The three lowest ¹Pᵉ levels of O⁶⁺, with the nucleus screened at κ = 0.015

Two electrons move in continuous space around a fixed nucleus of charge 8. In atomic units,
H = p₁²/2 + p₂²/2 − 8exp(−0.015r₁)/r₁ − 8exp(−0.015r₂)/r₂ + 1/r₁₂.
The ¹Pᵉ sector has L = 1, even parity and symmetry in the positions of 1 and 2. It has no s orbitals, so its continuum starts at E∞, the screened 2p energy of O⁷⁺. Enclose its lowest levels E₁ ≤ E₂ ≤ E₃, relative to the binding energies Bₖ = E∞ − Eₖ, taking the bound on E₄ from a homotopy.

Bounds and the final ranges are rounded outwards (lower ends down, upper ends up), but Ritz values along the path to the nearest. Gaps, shortfalls and margins come from the printed numbers, unless stated otherwise.

The start. Dropping 1/r₁₂ leaves H(0), two electrons in −8exp(−0.015r)/r. Counting nodes in interval arithmetic gives −7.880560410 ≤ E∞ ≤ −7.880560409. Every other orbital with l ≥ 1 lies above −3.5, and twice that exceeds E∞, so below E∞ one electron stays in 2p. Screening raises a level by between 0 and 0.12:
orbital | Coulomb | screened ≥ | Coulomb + 0.12
3p | −3.5556 | −3.4370 | −3.4356
4p | −2.0000 | −1.8826 | −1.8800
5p | −1.2800 | −1.1641 | −1.1600
6p | −0.8889 | −0.7747 | −0.7689
7p | −0.6531 | −0.5409 | −0.5331
8p | −0.5000 | −0.3901 | −0.3800
9p | −0.3951 | −0.2877 | −0.2751
10p | −0.3200 | −0.2153 | −0.2000
11p | −0.2645 | −0.1627 | −0.1445
Adding E∞, the lowest ¹Pᵉ levels of H(0) are at least −11.3176 (2p3p), −9.7632 (2p4p), −9.0447 (2p5p), −8.6553 (2p6p), −8.4215 (2p7p), −8.2707 (2p8p), −8.1683 (2p9p), −8.0959 (2p10p) and −8.0433 (2p11p).

The homotopy. H(t) = H(0) + t/r₁₂ increases with t, so a lower bound on a level holds for all later t. Each step picks a t at which level j is still under the known bound ρ on level j + 1, and bounds level j by Temple's inequality, Eⱼ ≥ ⟨H⟩ − σ²/(ρ − ⟨H⟩), for a function of 105 terms with variance σ². It starts from H(0)'s level 6, and rounds each bound down:
t | known | ⟨H(t)⟩ | σ² | new
1 | E₆ ≥ −8.2707 | −8.28213 | 2.11e-6 | E₅ ≥ −8.2824
1 | E₅ ≥ −8.2824 | −8.46789 | 8.99e-5 | E₄ ≥ −8.4684
So the index falls from 6 to 4, and that level's Ritz value at t = 1 is −8.4684.

The lowest Ritz values along the path, in the homotopy's space of 105 terms:
t | E₁ | E₂ | E₃ | E₄ | E₅
0 | −11.3175 | −9.7631 | −9.0446 | −8.6552 | −8.4214
0.25 | −11.1565 | −9.6619 | −8.9765 | −8.6067 | −8.3851
0.5 | −10.9979 | −9.5627 | −8.9101 | −8.5593 | −8.3498
0.75 | −10.8417 | −9.4656 | −8.8453 | −8.5132 | −8.3155
1 | −10.6880 | −9.3707 | −8.7820 | −8.4684 | −8.2821

Temple and Lehmann. Take the bound on E₄ as ρ = −8.4684. No level lies between E₃ and ρ, so (H − E₃)(H + 8.4684) ≥ 0. Any ψ with ⟨H⟩ < −8.4684 and variance σ² then gives E₃ ≥ ⟨H⟩ − σ²/(−8.4684 − ⟨H⟩). Temple's bound uses the third Rayleigh–Ritz function, and Lehmann's the function that maximizes the right-hand side, among
ψ = AP(Ω) exp(−4r₁ − 1.4r₂) + AP(Ω − 2) exp(−6r₁ − 6r₂) + (1 ↔ 2),
where wⱼ = xⱼ + iyⱼ, A = w₁z₂ − z₁w₂, and each P(n) is any polynomial of degree n in r₁, r₂, r₁₂ (absent for n < 0). The table gives the Ritz upper bound, that function's variance, the two lower bounds, and the gap from Lehmann to Ritz.
Ω | terms | Ritz | σ² | Temple | Lehmann | gap/B₃ | seconds
1 | 4 | −3.67 | 12.4 | – | – | – | 0.02
2 | 10 | −8.4788 | 2.56 | −255 | −9.34 | 0.96 | 0.03
3 | 21 | −8.78139 | 0.00522 | −8.799 | −8.7836 | 0.0025 | 0.08
4 | 38 | −8.782017 | 1.14e-4 | −8.78239 | −8.78216 | 1.6e-4 | 0.1
5 | 63 | −8.782024 | 1.13e-5 | −8.782061 | −8.782048 | 2.7e-5 | 0.3
6 | 97 | −8.7820243 | 2.70e-6 | −8.7820330 | −8.7820288 | 5.0e-6 | 0.7
7 | 142 | −8.78202438 | 4.62e-7 | −8.7820259 | −8.78202505 | 7.4e-7 | 3
Up to Ω = 1 the Ritz value exceeds −8.4684, so no lower bound is given. At Ω = 3, by the unrounded values, Lehmann gives up about 4.8e-4 in ⟨H⟩ to cut σ² from 0.00522 to 8.26e-4. Interval arithmetic certifies −8.78202505 ≤ E₃ ≤ −8.78202438, and the upper bound gives the scale B₃ ≈ 0.9015.

A certificate of 10 terms:
ψ = (1 − 2.69r₂ − 0.0895r₁₂ + 1.78r₂² + 0.0396r₂r₁₂ + 0.0147r₁₂² − 0.344r₂³ − 0.0059r₂r₁₂² + 0.00929r₂⁴) A exp(−4r₁ − 1.4r₂) + (0.552r₂r₁₂) A exp(−6r₁ − 6r₂) + (1 ↔ 2)
has ⟨H⟩ ≈ −8.78200 and σ² ≈ 3.57e-4. Subtracting 3.57e-4/0.3136 gives E₃ ≥ −8.7832, which is 0.0013 B₃ short of the upper bound. Refitting without each term in turn, with unrounded coefficients, multiplies the shortfall by 12, 17, 6.8, 15, 2.7, 2.6, 7.7, 4.2, 1.6, 1.5.

Where the slack in E₃ is. By quadrature, each range of the larger distance holds these shares of the Ritz function's probability and variance:
max(r₁, r₂) | probability at Ω = 6 | σ² at Ω = 3 | σ² at Ω = 6
below 0.2 | < 0.1% | 2.5% | 0.9%
0.2 to 1 | 1.7% | 74.4% | 41.2%
1 to 5 | 38.0% | 19.1% | 52.5%
5 to 10 | 60.2% | 4.0% | 4.9%
above 10 | 0.1% | < 0.1% | 0.5%

Level 2. The lower bound on E₃, rounded down, now serves as ρ = −8.783, with
ψ = AP(Ω) exp(−4r₁ − 1.8r₂) + AP(Ω − 2) exp(−6r₁ − 6r₂) + (1 ↔ 2).
Ω | terms | Ritz | σ² | Temple | Lehmann | gap/B₂ | seconds
1 | 4 | −8.99 | 3.17 | −25 | −10.7 | 1.1 | 0.04
2 | 10 | −9.3706 | 0.00120 | −9.3727 | −9.3720 | 9.4e-4 | 0.07
3 | 21 | −9.37070 | 1.19e-4 | −9.37091 | −9.37085 | 1.0e-4 | 0.2
4 | 38 | −9.3707049 | 1.95e-5 | −9.370739 | −9.370724 | 1.3e-5 | 0.3
5 | 63 | −9.3707053 | 4.97e-6 | −9.3707138 | −9.3707092 | 2.6e-6 | 0.7
So −9.3707092 ≤ E₂ ≤ −9.3707053, and the upper bound gives the scale B₂ ≈ 1.490.

A certificate of 9 terms:
ψ = (1 − 2.21r₂ − 0.0822r₁₂ + 0.873r₂² + 0.054r₁r₂ + 0.0381r₂r₁₂ − 0.0662r₁r₁₂ − 0.024r₁r₂² + 0.0278r₁r₂r₁₂) A exp(−4r₁ − 1.8r₂) + (1 ↔ 2)
has ⟨H⟩ ≈ −9.37054 and σ² ≈ 8.30e-4. Subtracting 8.30e-4/0.58754 gives E₂ ≥ −9.3720, which is 8.7e-4 B₂ short of the upper bound. Refitted without each term in turn, the shortfall grows by factors of 190, 560, 5.3, 690, 1.4, 3.2, 1.4, 1.3, 1.3.

What mattered for E₂. With the space at Ω = 4 restricted in one way at a time, the unrounded bounds lie this far from the unrounded Ritz value at Ω = 5, in units of B₂:
restriction | terms | Ritz above | Lehmann below
full space | 38 | 2.3e-7 | 1.2e-5
without exp(−6r₁ − 6r₂) | 35 | 3.8e-7 | 1.9e-5
no r₁₂ in P | 17 | 3.3e-4 | 0.0048
even powers of r₁₂ in P | 24 | 3.9e-5 | 0.0014
P linear in r₁₂ | 28 | 2.6e-6 | 1.2e-4
P quadratic in r₁₂ | 34 | 2.9e-7 | 1.7e-5

Level 1. The lower bound on E₂, rounded down, now serves as ρ = −9.38, with
ψ = AP(Ω) exp(−4r₁ − 3r₂) + AP(Ω − 2) exp(−6r₁ − 6r₂) + (1 ↔ 2).
Ω | terms | Ritz | σ² | Temple | Lehmann | gap/B₁ | seconds
0 | 1 | −9.8 | 8.37 | −30 | −30 | 7.2 | 0.03
1 | 4 | −10.64 | 0.408 | −10.97 | −10.76 | 0.043 | 0.03
2 | 10 | −10.6863 | 0.0228 | −10.704 | −10.6896 | 0.0012 | 0.06
3 | 21 | −10.687977 | 7.26e-4 | −10.68854 | −10.688026 | 1.7e-5 | 0.2
4 | 38 | −10.68800548 | 9.67e-6 | −10.6880129 | −10.6880066 | 4.0e-7 | 0.3
So −10.6880066 ≤ E₁ ≤ −10.68800548, and the upper bound gives the scale B₁ ≈ 2.807.

A certificate of 8 terms:
ψ = (r₂ + 1.02r₁ − 0.192r₁₂ − 0.513r₁r₂ + 0.237r₂r₁₂ − 0.0508r₁₂² + 0.389r₂³ + 0.0802r₁r₂r₁₂) A exp(−4r₁ − 3r₂) + (1 ↔ 2)
has ⟨H⟩ ≈ −10.686925 and σ² ≈ 0.00164. Subtracting 0.00164/1.306925 gives E₁ ≥ −10.68818, which is 6.2e-5 B₁ short of the upper bound. Refitted without each term in turn, the shortfall grows by factors of 240, 110, 2.6, 36, 4.7, 2.7, 360, 6.0.

Uncertified moments of three trial functions for E₁, where a cusp is the mean logarithmic slope of ψ/A at contact:
function | Ritz, Ω = 2 | Lehmann, Ω = 2 | Ritz, Ω = 4
⟨r₁⟩ = ⟨r₂⟩ | 1.144 | 1.117 | 1.152
⟨r₁₂⟩ | 1.819 | 1.770 | 1.834
⟨1/r₁₂⟩ | 0.6128 | 0.6290 | 0.6099
cusp in r₁ (Kato's value: −4) | −3.971 | −3.996 | −4.000

What the starting level buys:
start at t = 0 | steps in t | E₄ ≥ | margin over E₃'s upper bound, in B₃
E₄ ≥ −8.6553 | none | −8.6553 | 0.14
E₅ ≥ −8.4215 | 1 | −8.4685 | 0.35
E₆ ≥ −8.2707 | 1, 1 | −8.4684 | 0.35
E₇ ≥ −8.1683 | 0.94, 1, 1 | −8.4684 | 0.35
E₈ ≥ −8.0959 | 0.83, 1, 1, 1 | −8.4684 | 0.35
E₉ ≥ −8.0433 | 0.74, 1, 1, 1, 1 | −8.4684 | 0.35

What follows. One unit of energy is about 27.211 eV, and the approximate values come from the lower ends. The last 2 columns show how far each lower bound falls short of the best upper one, divided by that level's scale.
k | Bₖ | ≈ Bₖ in eV | H(0) | Lehmann
1 | 2.80744507 to 2.80744620 | 76.4 | 0.22 | 4.0e-7
2 | 1.4901448 to 1.4901488 | 40.5 | 0.26 | 2.6e-6
3 | 0.90146397 to 0.90146465 | 24.5 | 0.29 | 7.4e-7
The fourth ¹Pᵉ level is bound by at most 0.59.